Beyond T2 with three-electron density matrices: carbamic acid (CH₃NO₂), (8e, 7o)

The model geometry is planar Cs, with these bond lengths in Å: C–N 1.35; C–O1 1.35; C–O2 1.20; N–H1 1.00; N–H2 1.00; O1–H3 0.97. Angles: O1–C–N 111°, O2–C–N 126°, H1–N–C 119°, H2–N–C 120°, H3–O1–C 109°. Dihedrals: O1–C–N–H1 180°, H3–O1–C–N 180°. H is the Coulomb Hamiltonian of 8 electrons in the 7 natural orbitals of a ¹A′ CASSCF/cc-pVDZ solution, with 12 inner orbitals (11 a′, 1 a″) kept full. This finite model is defined by its integrals in double precision, and its lower bounds say nothing about the continuum.

Orbitals (Cs labels; main atomic weights):
1 (a″): N 2pπ
2 (a′): σ(N–H2); N 2p 44%, H2 1s 32%
3 (a′): σ(C–O2); O2 2p 59%, C 2p 20%
4 (a″): π(C–O2); O2 2p 74%, C 2p 21%
5 (a″): π*(C–N, C–O2); C 2p 54%, O2 2p 23%, non-valence 11%
6 (a′): σ*(C–O2); C 2s 25%, O2 2p 22%, C 2p 21%, non-valence 11%
7 (a′): σ*(N–H2); H2 1s 53%, N 2p 23%

The determinant Φ with occupations |2222000⟩ lies at −243.8458 hartree. E is H's lowest singlet eigenvalue, in millihartree (mEh) from there, and −E will be called the correlation energy. How much of the gap that the two-electron conditions leave do the four three-electron conditions close, and which of them matter?

Energy bounds are rounded outwards (lower ones down, upper ones up). The gaps and percentages that follow come from the printed numbers.

⟨H⟩ is linear in the one- and two-electron density matrices (the moments), so its minimum under conditions that every state obeys is a lower bound, here certified in interval arithmetic. The minimizing moments are called the optimum. With annihilators a, occupations n = a†a and their total N, ⟨B†B⟩ ≥ 0 for any linear combination B of monomials aa (D), a†a† (Q) or a†a (G). For aaa (T1) or a†aa (T2), the three-electron terms cancel in ⟨B†B + BB†⟩ ≥ 0. The moments are spin-invariant, and obey the sum rules ⟨X(N − 8)⟩ = ⟨XS_z⟩ = 0 for X = 1 or a†a.

Full CI (254 ¹A′ functions) gives a state Ψ with the leading weights |2222000⟩ 0.963, |2220200⟩ 0.013, |2211110⟩ 0.0089, |2022002⟩ 0.0052, |2202020⟩ 0.0031, |2112002⟩ 0.0011. Ψ proves E ≤ −80.6614 and is numerically exact, so a lower bound's gap to that is its own slack. With two-electron moments alone:
conditions | E ≥ | gap | gap over −E | seconds
DQG | −84.01 | 3.3486 | 4.2% | 0.1
DQG+T1 | −81.666 | 1.0046 | 1.2% | 0.2
DQG+T1+T2 | −80.7702 | 0.1088 | 0.13% | 1.7

T1 and T2 each ask only that a sum of two squares be positive. With three-electron moments as further unknowns, each square can be held positive alone: ⟨B†B⟩ ≥ 0 for B of type aaa (D3) and a†a†a† (Q3), which add up to T1, and a†aa (E3) and a†a†a (F3), which add up to T2. The sum rules, now also with X = a†a†aa, tie the 56 electron triples to the 28 pairs. The unknowns grow from 353 to 3,871, and the new conditions are matrices of these sizes, by spatial symmetry.
operators | a′ | a″
D3, Q3, spin 1/2 | 56 | 56
D3, Q3, spin 3/2 | 16 | 19
E3, F3, spin 1/2 | 172 | 171
E3, F3, spin 3/2 | 72 | 75

Each line below adds some of them to DQG+T1+T2. An eigenvalue is the least value of a condition's mean square over B with coefficients of norm 1, and the last column has those below −10⁻⁵ of the conditions left out, at the optimum found. That optimum is uncertified. Its three-electron moments do not enter ⟨H⟩ and need not be unique, so one violated inequality can sometimes be mended at no cost, even where the whole condition cannot.
added | E ≥ | gap over −E | share of the DQG+T1+T2 gap closed | seconds | eigenvalues
D3 and Q3 | −80.7702 | 0.13% | 0% | 37 | E3 −0.0017, F3 −0.0017
E3 | −80.6823 | 0.026% | 81% | 37 | Q3 −0.00032, F3 −0.00046
F3 | −80.6644 | 0.0037% | 97% | 41 | D3 −0.00002, E3 −0.00004
E3 and F3 | −80.6622 | 0.00099% | 99.3% | 50 | –
all four | −80.6621 | 0.00087% | 99.4% | 54 | –

With D3 and Q3, the optimum violates F3, for example on orbitals 2 [σ(N–H2)], 3 [σ(C–O2)], 4 [π(C–O2)], 5 [π*(C–N, C–O2)] and 6 [σ*(C–O2)]. Take B₁ = a†₅↑a†₆↑a₅↓, B₂ = a†₄↑a†₅↑a₃↓ and B₃ = a†₂↑a†₃↑a₆↓.
rounded mean of | Ψ | optimum
B₁†B₁ = (1−n₅↑)n₅↓(1−n₆↑) = n₅↓ − n₅↑n₅↓ − n₅↓n₆↑ + n₅↑n₅↓n₆↑ | 0.00209 | 0.00200
B₂†B₂ = n₃↓(1−n₄↑)(1−n₅↑) | 0.00027 | 0.00027
B₃†B₃ = (1−n₂↑)(1−n₃↑)n₆↓ | 0.00004 | 0.00004
B₁†B₂ = −(1−n₅↑)a†₄↑a†₅↓a₆↑a₃↓ | −0.00055 | −0.00052
B₁†B₃ = a†₅↓a₆↑a₅↑a†₂↑a†₃↑a₆↓ = a†₂↑a†₃↑a†₅↓a₆↓a₆↑a₅↑ | 0.00000 | −0.00026
B₂†B₃ = a†₃↓a₅↑a₄↑a†₂↑a†₃↑a₆↓ = a†₂↑a†₃↑a†₃↓a₆↓a₅↑a₄↑ | 0.00000 | −0.00005
For B = B₁ + 2B₂ + 3B₃, the last column gives ⟨B†B⟩ = 0.00200 + 4×0.00027 + 9×0.00004 − 4×0.00052 − 6×0.00026 − 12×0.00005 = −0.00080, against 0.00133 in Ψ. T2 lets this pass, because the optimum's ⟨BB†⟩ is about 8.8, which makes up for it. Imposing this 3×3 block alone gains next to nothing.

With E3, the optimum violates F3, for example on orbitals 1 [N 2pπ], 2 [σ(N–H2)], 3 [σ(C–O2)], 4 [π(C–O2)], 5 [π*(C–N, C–O2)] and 6 [σ*(C–O2)]. Take B₁ = a†₅↑a†₆↑a₂↓, B₂ = a†₃↑a†₄↑a₂↓ and B₃ = a†₁↑a†₂↑a₃↓.
rounded mean of | Ψ | optimum
B₁†B₁ = n₂↓(1−n₅↑)(1−n₆↑) = n₂↓ − n₂↓n₅↑ − n₂↓n₆↑ + n₂↓n₅↑n₆↑ | 0.96551 | 0.96549
B₂†B₂ = n₂↓(1−n₃↑)(1−n₄↑) | 0.00168 | 0.00170
B₃†B₃ = (1−n₁↑)(1−n₂↑)n₃↓ | 0.00010 | 0.00011
B₁†B₂ = n₂↓a†₃↑a†₄↑a₆↑a₅↑ | 0.03683 | 0.03690
B₁†B₃ = a†₂↓a₆↑a₅↑a†₁↑a†₂↑a₃↓ = a†₁↑a†₂↑a†₂↓a₆↑a₅↑a₃↓ | 0.00000 | −0.00002
B₂†B₃ = a†₂↓a₄↑a₃↑a†₁↑a†₂↑a₃↓ = −a†₁↑a†₂↑a†₂↓a₄↑a₃↓a₃↑ | 0.00000 | 0.00027
For B = B₁ − 21B₂ + 29B₃, the last column gives ⟨B†B⟩ = 0.96549 + 441×0.00170 + 841×0.00011 − 42×0.03690 − 58×0.00002 − 1218×0.00027 = −0.07212, against 0.24363 in Ψ. T2 lets this pass, because the optimum's ⟨BB†⟩ is about 10, which makes up for it. Imposing this 3×3 block alone gains next to nothing.

The optima can be compared with Ψ. In this selection, n with no arrow counts both spins, and S is an orbital's spin.
rounded mean of | Ψ | all four | DQG+T1+T2 | DQG
n₁ | 1.998 | 1.998 | 1.998 | 1.995
n₂ | 1.984 | 1.984 | 1.984 | 1.983
n₃ | 1.981 | 1.981 | 1.980 | 1.979
n₄ | 1.962 | 1.962 | 1.962 | 1.960
n₅ | 0.040 | 0.040 | 0.040 | 0.044
n₆ | 0.019 | 0.019 | 0.020 | 0.021
n₇ | 0.016 | 0.016 | 0.016 | 0.017
a†₅↑a†₅↓a₄↓a₄↑ | −0.116 | −0.116 | −0.115 | −0.116
a†₇↑a†₇↓a₂↓a₂↑ | −0.073 | −0.073 | −0.073 | −0.072
a†₆↑a†₆↓a₃↓a₃↑ | −0.057 | −0.057 | −0.057 | −0.059
S₄·S₅ | −0.007 | −0.007 | −0.007 | −0.006
S₃·S₆ | −0.006 | −0.006 | −0.006 | −0.006

So −80.6621 ≤ E ≤ −80.6614. The three-electron conditions divide the gap by about 0.1088/0.0007 = 155, for 32 times the run time.